Classical Heisenberg spins on the triangular lattice, with J₁, J₃ and J₅

The infinite triangular lattice consists of the integer points (x, y), with metric R² = x² + xy + y². Each site has a classical unit vector S in three dimensions, and H = Σ J Sᵢ·Sⱼ, counting each pair once, with couplings labelled by symmetry class.

class | R² | example | pairs per site
1 | 1 | (0,0) to (1,0) | 3
3 | 4 | (0,0) to (2,0) | 3
5 | 9 | (0,0) to (3,0) | 3

Bound the ground-state energy per site, E₀, for (J₁, J₃, J₅) = (10, 1, 2), (6, 2, −1), (4, −3, −3) and (−6, 1, −1).

Decimal bounds are rounded outwards (lower ones down, upper ones up). Gaps come from the printed bounds.

The Luttinger–Tisza method relaxes |S| = 1 on every site to ⟨|S|²⟩ = 1 on average. The energy is then a quadratic form in Fourier modes, so E₀ ≥ min λ(k), where λ is Λ = ½ Σ J e^(ik·r), summed over the separations r. Here k·r = ux + vy.
Λ = J₁(cos u + cos(u−v) + cos v) + J₃(cos 2u + cos(2u−2v) + cos 2v) + J₅(cos 3u + cos(3u−3v) + cos 3v)

Symmetric points of the zone give:
k₁ = (0°, 0°): 3J₁ + 3J₃ + 3J₅
k₂ = (180°, 0°): 3J₃ − J₁ − J₅
k₃ = (−120°, 120°): (6J₅ − 3J₁ − 3J₃)/2

For (10, 1, 2), in terms of each class's mean C = ⟨Sᵢ·Sⱼ⟩, the energy per site is E = 30C₁ + 3C₃ + 6C₅ ≥ −39. A squared sum of the spins a, b, c, … of a cluster is never negative, and averaging it over the cluster's symmetry images constrains these means. Brackets give the classes of its pairs. Elaborate squares can do better than simple ones, but are listed only where they match the best bound from λ.
On the equilateral triangle a (0,0), b (1,0), c (0,1) [all pairs in class 1], ⟨|a + b + c|²⟩ = 3 + 6C₁, so L₁ = 1 + 2C₁ ≥ 0.
On the straight row a (−1,0), b (0,0), c (1,0), d (2,0) [ab, bc, cd in class 1; ac, bd in 3; ad in 5], ⟨|a + b + c + d|²⟩ = 4 + 6C₁ + 4C₃ + 2C₅, so L₂ = 2 + 3C₁ + 2C₃ + C₅ ≥ 0.
On (0,0), (3,0), (0,3) [all pairs in class 5], ⟨|a + b + c|²⟩ = 3 + 6C₅, so L₃ = 1 + 2C₅ ≥ 0. So E + 18 = (51/4)L₁ + (3/2)L₂ + (9/4)L₃ ≥ 0.
In floating point, λ = 39, −9, −21/2 at the symmetric points. A numerical search suggests the line k = (180° + q, 2q). Along it, with t = cos q, λ = 64t⁶ − 88t⁴ − 16t³ + 52t² − 8t − 13, which is least at t = 0.8503. The least found is −13.8550, at k = (211.8°, 63.5°). A grid of N steps along each reciprocal period misses at most B(2π/N)²/8, where B sums bounds on Λ's second derivatives in those phases. With B = 128, the grids N = 8, 64, 8192 (refined only where needed, in interval arithmetic) have the least λ = −13, −13.8335, −13.85499, and so prove E₀ ≥ −22.9, −13.99, −13.8550.
Coplanar spins at azimuth k·r on the site at r, with k = (−148.2°, 63.5°), all at polar angle 90° (as whenever none is given), have C = (−0.418169, 0.096860, −0.266751) and E ≤ −13.8549. So −13.8550 ≤ E₀ ≤ −13.8549. Relative to the size of the upper bound, the gaps were 181% (bonds), 30% (squares) and 0.00072% (Luttinger–Tisza, all from the grid and rounding). The lower bound used only ⟨|S|²⟩ = 1, so it holds for every mode. The uniform mode has eigenvalue 39, so at magnetization M, E ≥ −13.8550 + 52.855M², and a field h ≥ 105.71, which adds −hM, saturates the spins.

For (6, 2, −1), E = 18C₁ + 6C₃ − 3C₅ ≥ −27.
On (0,0), (2,0), (0,2) [all pairs in class 3], ⟨|a + b + c|²⟩ = 3 + 6C₃, so L₄ = 1 + 2C₃ ≥ 0. So E + 15 = 9L₁ + 3L₄ + 3(1 − C₅) ≥ 0.
Here λ = 21, 1, −15 at the symmetric points. The least found is −15, at k₃.
Coplanar spins with k = (120°, −120°) have C = (−1/2, −1/2, 1) and E = −15. So E₀ = −15. The gaps were 80% (bonds) and 0 (squares).

For (4, −3, −3), E = 12C₁ − 9C₃ − 9C₅ ≥ −30.
On (0,0), (1,0), (3,0) [ab in 1; bc in 3; ac in 5], L₅ = ⟨|a + b − c|²⟩ = 3 + 2C₁ − 2C₃ − 2C₅ ≥ 0. So E + 15 = (3/2)L₁ + (9/2)L₅ ≥ 0.
Here λ = −6, −10, −21/2 at the symmetric points. A numerical search suggests the line k = (q, 0). Along it, with t = cos q, λ = −24t³ − 12t² + 26t + 4, which is least at t = −0.7903. The least found is −12.1963, at k = (142.2°, 0°). With B = 172, the grids N = 8, 64, 8192 have the least λ = −11.8995, −12.1830, −12.19627, and so prove E₀ ≥ −25.2, −12.40, −12.1963.
Coplanar spins with k = (142.2°, 0°) have C = (−0.193437, 0.499127, 0.598099) and E ≤ −12.1962. So −12.1963 ≤ E₀ ≤ −12.1962. The gaps were 146% (bonds), 23% (squares) and 0.00082% (Luttinger–Tisza, all from the grid and rounding).

For (−6, 1, −1), E = −18C₁ + 3C₃ − 3C₅ ≥ −24.
On (0,0), (1,0), (2,0) [ab, bc in 1; ac in 3], ⟨|2b − a − c|²⟩ = 6 − 8C₁ + 2C₃, so L₆ = 3 − 4C₁ + C₃ ≥ 0. So E + 18 = 3L₆ + 6(1 − C₁) + 3(1 − C₅) ≥ 0.
Here λ = −18, 10, 9/2 at the symmetric points. The least found is −18, at k₁.
Collinear spins with k = (0°, 0°) have C = (1, 1, 1) and E = −18. So E₀ = −18. The gaps were 33% (bonds) and 0 (squares).